Bound states of a network with eight attractive vertices and two leads

The wires are AB, BC, DE, DG, GI of length 1; CI of length 2; BD, DF, EH, HJ of length 3. Half-infinite leads start at B (two of them). A continuous ψ has the energy ∫ψ′² + Σαψ(vertex)², with α = −1 at B, C, E, F, G, H, I and J; α = 0 at A and D. Count the levels λ = −κ² below the continuum, and bound them.

Bounds on λ and κ are rounded outwards (lower ones down, upper ones up), and for the supersolution κ coth κℓ is rounded down and κ/sinh κℓ up. Percentages and factors come from the printed bounds, and are rounded up.

For given vertex values, named after the vertices, the least energy is approached with ψ linear on the wires and nearly constant on the leads:

A² + 4B²/3 + C²/2 + 8D²/3 + E²/3 − 2F²/3 + G² − H²/3 + I²/2 − 2J²/3 − 2AB − 2BC − 2BD/3 − CI − 2DE − 2DF/3 − 2DG − 2EH/3 − 2GI − 2HJ/3
= (A − B)² − (2/3)(F + D/2)² − (2/3)(J + H/2)² − (1/6)(H + 2E)² + (E − D)² + (1/3)(B − 3C − D)² − (5/2)(C + 2D/5 + I/5)² + (19/10)(D − 10G/19 + 2I/19)² + (9/19)(G − 17I/9)² − (10/9)I².

With five negative squares, there are exactly five negative levels.

Cutting every wire at its midpoint lowers all levels, and forcing ψ = 0 at a vertex's neighbours raises the lowest. Either way, each attractive vertex is left at the centre of a star, whose κ solves one equation.

vertex | cut star | pinned star
B | κ[2 + 2 tanh(κ/2) + tanh(3κ/2)] = 1, κ ≤ 0.353 | unbound: Σ1/ℓ = 7/3 ≥ 1
C, I | κ[tanh(κ/2) + tanh(κ)] = 1, κ ≤ 0.888 | unbound: Σ1/ℓ = 3/2 ≥ 1
E | κ[tanh(κ/2) + tanh(3κ/2)] = 1, κ ≤ 0.816 | unbound: Σ1/ℓ = 4/3 ≥ 1
F, J | κ[tanh(3κ/2)] = 1, κ ≤ 1.082 | κ[coth(3κ)] = 1, κ ≥ 0.994
G | κ[2 tanh(κ/2)] = 1, κ ≤ 1.044 | unbound: Σ1/ℓ = 2 ≥ 1
H | κ[2 tanh(3κ/2)] = 1, κ ≤ 0.661 | κ[2 coth(3κ)] = 1, κ ≥ 0.429

So −1.18 ≤ λ₁ ≤ −0.988.

For given vertex values, the least energy plus κ²∫ψ² is a quadratic form. Its matrix Q has the diagonal α + κ×(leads) + Σκ coth κℓ and the off-diagonals −κ/sinh κℓ. At κ = 1.01, (κ coth κℓ, κ/sinh κℓ) is (1.318, 0.849) for ℓ = 1; (1.046, 0.273) for ℓ = 2; (1.014, 0.098) for ℓ = 3. Rounded down and applied to (1, 1, 2, 1, 1, 7, 2, 3, 2, 21), Q gives

A: 1.318×1 − 0.849×1 = 0.469
B: 4.670×1 − 0.849×(1 + 2) − 0.098×1 = 2.025
C: 1.364×2 − 0.849×1 − 0.273×2 = 1.333
D: 4.664×1 − 0.098×(1 + 7) − 0.849×(1 + 2) = 1.333
E: 1.332×1 − 0.849×1 − 0.098×3 = 0.189
F: 0.014×7 − 0.098×1 = 0
G: 1.636×2 − 0.849×(1 + 2) = 0.725
H: 1.028×3 − 0.098×(1 + 21) = 0.928
I: 1.364×2 − 0.273×2 − 0.849×2 = 0.484
J: 0.014×21 − 0.098×3 = 0

Such a positive vector with no negative row (a supersolution) makes Q positive semidefinite, so λ₁ ≥ −1.0201. In general Q has one negative pivot for each level below −κ². Take the pivots from A to J.

At κ = 1.005 they are 1.32, 4.10, 1.18, 4.65, 1.17, 0.0075, 1.40, 1.01, 0.777, 0.00018, and at 1.004 the negative one is J's −0.00085, so −1.0101 ≤ λ₁ ≤ −1.0080.
At κ = 0.998 they are 1.31, 4.07, 1.17, 4.63, 1.16, 0.00056, 0.656, 0.984, 0.153, −0.0078, and at 0.997 the negative ones are F's −0.00043 and J's −0.0080, so −0.9961 ≤ λ₂ ≤ −0.9940.
At κ = 0.733 they are 1.17, 2.85, 0.694, 3.83, 0.706, −0.258, 1.07, 0.462, 0.0019, −0.433, and at 0.732 the negative ones are F's −0.26, I's −0.0017 and J's −0.16, so −0.5373 ≤ λ₃ ≤ −0.5358.
At κ = 0.467 they are 1.07, 1.74, 0.173, 3.06, 0.295, −0.513, 0.573, −0.236, −1.51, 0.0041, and at 0.466 the negative ones are F's −0.51, H's −0.24, I's −1.5 and J's −0.0062, so −0.21809 ≤ λ₄ ≤ −0.21715.
At κ = 0.261 they are 1.02, 1.01, −0.401, 2.97, 0.092, −0.741, −0.174, 3.33, −0.118, 0.037, and at 0.26 the negative ones are C's −0.40, F's −0.74, G's −0.18, I's −0.13 and J's −0.0061, so −0.06813 ≤ λ₅ ≤ −0.06760.

Against those upper bounds, κ² of the deepest cut stars overstates the binding energies by at most 17%, 18%, a factor of 2.1, a factor of 3.7 and a factor of 12, and the supersolution, with κ set just above the numerical ground state's, overstates the first by at most 1.3%.

With R the inverse of the zero-energy form's matrix, changing one α by −1/Rᵥᵥ makes that form singular, and a level passes through zero.

vertex | α | Rᵥᵥ | the count becomes
A | 0 | −1/10 | 4 for α ≥ 10
B | −1 | −11/10 | 4 for α ≥ −1/11 ≈ −0.0909
C | −1 | −1/2 | 4 for α ≥ 1
D | 0 | 2/5 | 6 for α < −5/2
E | −1 | 7/5 | 6 for α < −12/7 ≈ −1.71
F | −1 | −7/5 | 4 for α ≥ −2/7 ≈ −0.286
G | −1 | −11/10 | 4 for α ≥ −1/11 ≈ −0.0909
H | −1 | −2/5 | 4 for α ≥ 3/2
I | −1 | −9/10 | 4 for α ≥ 1/9 ≈ 0.111
J | −1 | −8/5 | 4 for α ≥ −3/8 ≈ −0.375